An undecomino in the magnetic field B = 2

· · ■ ■
■ ■ ■ ■
■ ■ ■ ·
■ ■ · ·

These unit squares have the origin at the picture's lower left corner. Bound the lowest eigenvalue λ₁ of the continuum (−i∇ − A)², with curl A = B and hard walls.

Bounds, including that on |A|, are rounded outwards (lower ones down, upper ones up). Percentages come from the printed bounds.

The flux is 2×11/2π = 3.50 quanta. Take A = B(0.1x − 0.5y + 0.9, 0.5x − 0.1y − 0.7).

hull corner | A/B | squared
(4, 2) | (0.3, 1.1) | 1.3
(4, 4) | (−0.7, 0.9) | 1.3
(2, 4) | (−0.9, −0.1) | 0.82
(0, 3) | (−0.6, −1) | 1.36
(0, 0) | (0.9, −0.7) | 1.3
(2, 0) | (1.1, 0.3) | 1.3

So |A| ≤ 1.17B, and by the triangle inequality no √λₙ moves faster than 1.17 per unit of B. If the bound so carried for level n exceeds Ritz value n − 1, Lehmann–Goerisch restores tight lower bounds below n. Each step thus spends at least one level. At B = 0, where Lehmann–Goerisch starts the chain from Liu's bound on a higher level, 2.6023 ≤ λ₁ ≤ 2.6026. Each row carries one bound to the next field, checks it against the Ritz value below it, and encloses λ₁ there.

at the old B | new B | carried bound | Ritz | λ₁
λ₂₄ ≥ 35.65 | 0.14 | (√35.65 − 0.1638)² ≥ 33.72 | λ₂₃ ≤ 33.18 | 2.604 to 2.605
λ₂₂ ≥ 32.53 | 0.3 | (√32.53 − 0.1872)² ≥ 30.42 | λ₂₁ ≤ 29.99 | 2.613 to 2.614
λ₂₀ ≥ 29.37 | 0.32 | (√29.37 − 0.0234)² ≥ 29.11 | λ₁₉ ≤ 28.74 | 2.614 to 2.615
λ₁₉ ≥ 28.54 | 0.38 | (√28.54 − 0.0702)² ≥ 27.79 | λ₁₈ ≤ 27.52 | 2.619 to 2.620
λ₁₈ ≥ 27.34 | 0.48 | (√27.34 − 0.117)² ≥ 26.13 | λ₁₇ ≤ 25.88 | 2.630 to 2.631
λ₁₇ ≥ 25.74 | 0.58 | (√25.74 − 0.117)² ≥ 24.56 | λ₁₆ ≤ 24.28 | 2.642 to 2.644
λ₁₆ ≥ 24.06 | 0.64 | (√24.06 − 0.0702)² ≥ 23.37 | λ₁₅ ≤ 22.97 | 2.651 to 2.652
λ₁₅ ≥ 22.83 | 0.68 | (√22.83 − 0.0468)² ≥ 22.38 | λ₁₄ ≤ 22.19 | 2.658 to 2.659
λ₁₄ ≥ 22.07 | 0.8 | (√22.07 − 0.1404)² ≥ 20.77 | λ₁₃ ≤ 20.57 | 2.679 to 2.680
λ₁₃ ≥ 20.51 | 0.88 | (√20.51 − 0.0936)² ≥ 19.67 | λ₁₂ ≤ 19.33 | 2.695 to 2.696
λ₁₂ ≥ 19.22 | 0.94 | (√19.22 − 0.0702)² ≥ 18.60 | λ₁₁ ≤ 18.37 | 2.708 to 2.709
λ₁₁ ≥ 18.34 | 1.16 | (√18.34 − 0.2574)² ≥ 16.20 | λ₁₀ ≤ 16.12 | 2.763 to 2.764
λ₁₀ ≥ 15.98 | 1.32 | (√15.98 − 0.1872)² ≥ 14.51 | λ₉ ≤ 14.29 | 2.810 to 2.811
λ₉ ≥ 14.26 | 1.4 | (√14.26 − 0.0936)² ≥ 13.56 | λ₈ ≤ 13.43 | 2.836 to 2.837
λ₈ ≥ 13.37 | 1.54 | (√13.37 − 0.1638)² ≥ 12.19 | λ₇ ≤ 12.06 | 2.884 to 2.885
λ₇ ≥ 12.01 | 1.68 | (√12.01 − 0.1638)² ≥ 10.90 | λ₆ ≤ 10.81 | 2.937 to 2.938
λ₆ ≥ 10.75 | 1.78 | (√10.75 − 0.117)² ≥ 9.996 | λ₅ ≤ 9.808 | 2.977 to 2.978
λ₅ ≥ 9.765 | 2 | (√9.765 − 0.2574)² ≥ 8.222 | λ₄ ≤ 7.508 | 3.07305 to 3.07343

After 18 steps with 1381 quintic functions (7.3 s), 3.07305 ≤ λ₁ ≤ 3.07343, a width of 0.081% of the magnetic shift, which is about 3.07343 − 2.6023 = 0.47113. Also 4.333 ≤ λ₂ ≤ 4.335 and 5.619 ≤ λ₃ ≤ 5.620. The Landau bound λ₁ ≥ B reaches 65% of λ₁, and the diamagnetic bound, which is the field-free 2.6023, reaches 85%. Uncertified, the field-free state has the position covariance C ≈ [0.396, 0.156; 0.156, 0.318], so its shift B² det C/tr C ≈ 0.569 in the best linear gauge is 1.21 times the true one.